The magnetization curve of the spin-1 Heisenberg ladder with unequal legs, and with single-ion anisotropy

Each cell n ∈ ℤ has spins aₙ and bₙ of length 1 (ħ = 1), and

H = H₀ − h Sᶻ_total, with H₀ = Σₙ [aₙ·aₙ₊₁ + 2 bₙ·bₙ₊₁ + 0.75 aₙ·bₙ + (aᶻₙ)² + (bᶻₙ)²].

Bound M, the ground state's Sᶻ per cell, for h ≥ 0.

Bounds on energies, M and h are rounded outwards (lower ones down, upper ones up). Widths come from the printed bounds.

Let e(h) be the ground-state energy per cell. At h = 6, the translates of

K = a₁·a₂ + 2 b₁·b₂ + 0.375 a₁·b₁ + 0.375 a₂·b₂ + 0.5 (aᶻ₁)² + 0.5 (aᶻ₂)² + 0.5 (bᶻ₁)² + 0.5 (bᶻ₂)² − 3 aᶻ₁ − 3 aᶻ₂ − 3 bᶻ₁ − 3 bᶻ₂

add up to H. The lowest sectors of K begin at −7.183 for total Sᶻ = 1 (16 states), −8.137 for 2 (10), −(57 + √73)/8 ≈ −8.1930005 for 3 (4) and −6.25 for 4 (1). So e(6) ≥ −8.19301.

Below, L ≤ e comes in the same way from clusters of up to seven spins, with optimized weights. These are separate certificates, which are not printed, and L(6) = −7.73 improves on the bound from K. A matrix-product state with ⟨H₀⟩ ≤ ε and magnetization m (both rounded safely) gives e ≤ U = ε − hm, rounded up. Reversing all spins shows that M ≥ 0 for h > 0. A ground state at h is a trial state at h′, so (h′ − h)M ≤ U(h) − L(h′), and the best h′ on each side gives the last column. A cluster certificate proves M = 2 for h > 9.887.

h | ε | m | U | L | proved M
0 | −3.65 | 0 | −3.65 | −3.891 | within ±0.33
1 | −3.5434 | 0.2125 | −3.7559 | −3.983 | 0 to 0.54
2 | −3.2156 | 0.4307 | −4.077 | −4.291 | 0.09 to 0.75
3 | −2.6586 | 0.6534 | −4.6188 | −4.828 | 0.32 to 0.96
4 | −1.868 | 0.8791 | −5.3844 | −5.577 | 0.55 to 1.15
5 | −0.8225 | 1.1113 | −6.379 | −6.534 | 0.80 to 1.36
6 | 0.4699 | 1.3465 | −7.6091 | −7.73 | 1.07 to 1.57
7 | 1.6747 | 1.5328 | −9.0549 | −9.178 | 1.32 to 1.69
8 | 2.6451 | 1.6626 | −10.6557 | −10.738 | 1.47 to 1.80
9 | 3.6634 | 1.7822 | −12.3764 | −12.474 | 1.63 to 1.88
10 | 5.75 | 2 | −14.25 | −14.25 | 2

The trial magnetization rises at every step of this grid until it saturates.

At h = 5, the rows 4 and 6 give (−5.577 + 6.379)/1 ≤ M ≤ (−6.379 + 7.73)/1. That interval depends on the cluster (a run of sites in the order a₁, b₁, a₂, …) as follows.

best of up to three clusters of each length, by the sum of both L | L(4) | L(6) | M(5) | width, as a part of saturation | time
a₁…b₂ | −6.184 | −8.19301 | 0.19 to 1.82 | 82% | 0.09 s
b₁…b₃ | −5.827 | −7.866 | 0.55 to 1.49 | 47% | 0.3 s
a₁…b₃ | −5.651 | −7.841 | 0.72 to 1.47 | 38% | 0.8 s
first table (up to 7 spins) | −5.577 | −7.73 | 0.80 to 1.36 | 28% | 3 s

The rounded table can't prove an exactly flat plateau, but it limits how wide one can be. A state of magnetization M has ⟨H₀⟩ ≥ L + hM for every row of the first table. To be a ground state it must lie at or below every trial energy, which is possible only between the fields listed here for chosen values of M.

M | ⟨H₀⟩ ≥ | lowest h | highest h
0 | −3.891 | 0 | (−3.2156 + 3.891)/0.4307 ≤ 1.57
1 | −1.534 | (−1.534 + 2.6586)/(1 − 0.6534) ≥ 3.24 | (0.4699 + 1.534)/(1.3465 − 1) ≤ 5.79